Replacing the long-range repulsion in 6-vinylfulvene by a short-range lower bound

The molecule is C₈H₈, with the SMILES C=CC=C1C=CC=C1. Its eight carbons, numbered in that order, have one π orbital each, and the eight bonds are 1–2–…–8 and 4–8. The Hamiltonian is H = −t Σ hᵢⱼ + U Σ nᵢ↑nᵢ↓ + Σ Vᵢⱼ(nᵢ − 1)(nⱼ − 1), where hᵢⱼ = Σσ (c†ᵢσ cⱼσ + h.c.) hops along a bond. Here t = 2.4 eV and U = 8 eV. The geometry is idealized as flat, with bonds of 1.4 Å, regular rings, radial bonds from the rings and 120° angles in the chains; 1–2–3–4 and 2–3–4–8 are trans. The last sum has each pair of atoms once. At r Å apart, Vᵢⱼ is the screened form U/(2√(1 + 0.6117r²)) rounded to 0.01 eV, which at the shortest distances gives 2.70 eV at 1.40 Å, 1.97 eV at 2.265 Å and 1.87 eV at 2.42 Å.

E₀ is the lowest energy of this finite Pariser–Parr–Pople model with eight π electrons. How much of the repulsion can a short-range model keep, while staying below it as an operator?

Bounds are rounded outwards (lower ones down, upper ones up), and the uniform repulsion W is rounded down. Errors come from the printed numbers.

Up to one-body terms the repulsion is ½Σᵢⱼ Vᵢⱼnᵢnⱼ, with Vᵢᵢ = U. Its rows are:
atom 1: 8.00, 2.70, 1.87, 1.31, 1.13, 0.88, 0.84, 1.01
atom 2: 2.70, 8.00, 2.70, 1.87, 1.60, 1.14, 1.06, 1.29
atom 3: 1.87, 2.70, 8.00, 2.70, 1.82, 1.33, 1.33, 1.82
atom 4: 1.31, 1.87, 2.70, 8.00, 2.70, 1.97, 1.97, 2.70
atom 5: 1.13, 1.60, 1.82, 2.70, 8.00, 2.70, 1.97, 1.97
atom 6: 0.88, 1.14, 1.33, 1.97, 2.70, 8.00, 2.70, 1.97
atom 7: 0.84, 1.06, 1.33, 1.97, 1.97, 2.70, 8.00, 2.70
atom 8: 1.01, 1.29, 1.82, 2.70, 1.97, 1.97, 2.70, 8.00

Put xᵢ = nᵢ − ρᵢ, with ρ = (0.98, 0.99, 0.93, 0.98, 1.05, 1.01, 1.01, 1.05) rounded from the density of H's numerical ground state, so that Σxᵢ = 0; all eigenvalues below are on such neutral vectors. If V − W is positive semidefinite on them, dropping ½x·(V − W)x can only lower the energy. This is Onsager's argument, and it leaves the repulsion W and a one-body potential. The simpler model's ground state, tried in the full H, also gives an upper bound. A uniform on-site W can be as large as V's least eigenvalue, 4.702 eV, whose charge pattern is (0.05, −0.26, 0.42, −0.68, 0.41, −0.18, −0.06, 0.29). With W = 4.7 eV, the dropped term's mean in H's numerical ground state is spread over V's eigenvectors as follows.

eigenvalue v | ⟨x²⟩ along it | ½(v − 4.7)⟨x²⟩
4.702 | 0.5454 | 0.001
4.841 | 0.5493 | 0.039
5.025 | 0.4782 | 0.078
5.536 | 0.4300 | 0.180
6.475 | 0.1876 | 0.166
6.816 | 0.2404 | 0.254
9.667 | 0.0864 | 0.215

A small semidefinite program then chooses, for each of two ranges, a W that is positive semidefinite on neutral vectors and makes that mean nearly least, and V − W ⪰ 0 is checked exactly after rounding. The table has each entry where some W isn't 0.

atom or pair | V | W on-site | W up to one bond
1 | 8.00 | 6.12 | 6.54
2 | 8.00 | 4.25 | 5.55
3 | 8.00 | 5.23 | 5.08
4 | 8.00 | 4.30 | 5.50
5 | 8.00 | 5.05 | 5.89
6 | 8.00 | 4.58 | 5.87
7 | 8.00 | 4.86 | 5.87
8 | 8.00 | 4.98 | 5.77
1–2 | 2.70 | 0 | 0.89
2–3 | 2.70 | 0 | 0.21
3–4 | 2.70 | 0 | 0.41
4–5 | 2.70 | 0 | 0.49
4–8 | 2.70 | 0 | 0.51
5–6 | 2.70 | 0 | 0.70
6–7 | 2.70 | 0 | 0.59
7–8 | 2.70 | 0 | 0.67

Each interacting model's energy is certified by Cholesky factorization in every spin sector, in about 6.3 s. The best determinant found, which breaks spin symmetry with |n↑ − n↓| up to 0.60, gives −13.125 eV, which is 1.817 eV above the last row's upper bound. Errors are measured from that bound, as shares of this correlation energy.

W | largest eigenvalue of V − W | dropped term's mean in H's state | Σ⟨nᵢ↑nᵢ↓⟩ in the simpler model | E₀ ≥ | E₀ ≤ | lower bound's error
none (Hartree) | 9.67 | 6.848 | 2.03 | −23.916 | −12.829 | 494%
uniform on-site | 4.97 | 0.933 | 1.39 | −15.955 | −14.848 | 56%
on-site | 4.71 | 0.700 | 1.35 | −15.702 | −14.873 | 42%
up to one bond | 2.93 | 0.300 | 1.30 | −15.257 | −14.926 | 17%
all of V | 0.00 | 0.000 | 1.26 | −14.943 | −14.942 | –

Cutting V off in the fluctuations x, while keeping the one-body potential, isn't safe. Taking U alone or U and the bonds' Vᵢⱼ as W leaves least eigenvalues of −3.30 and −3.66 eV in V − W, and gives energies of about −12.129 and −14.802 eV, both above E₀.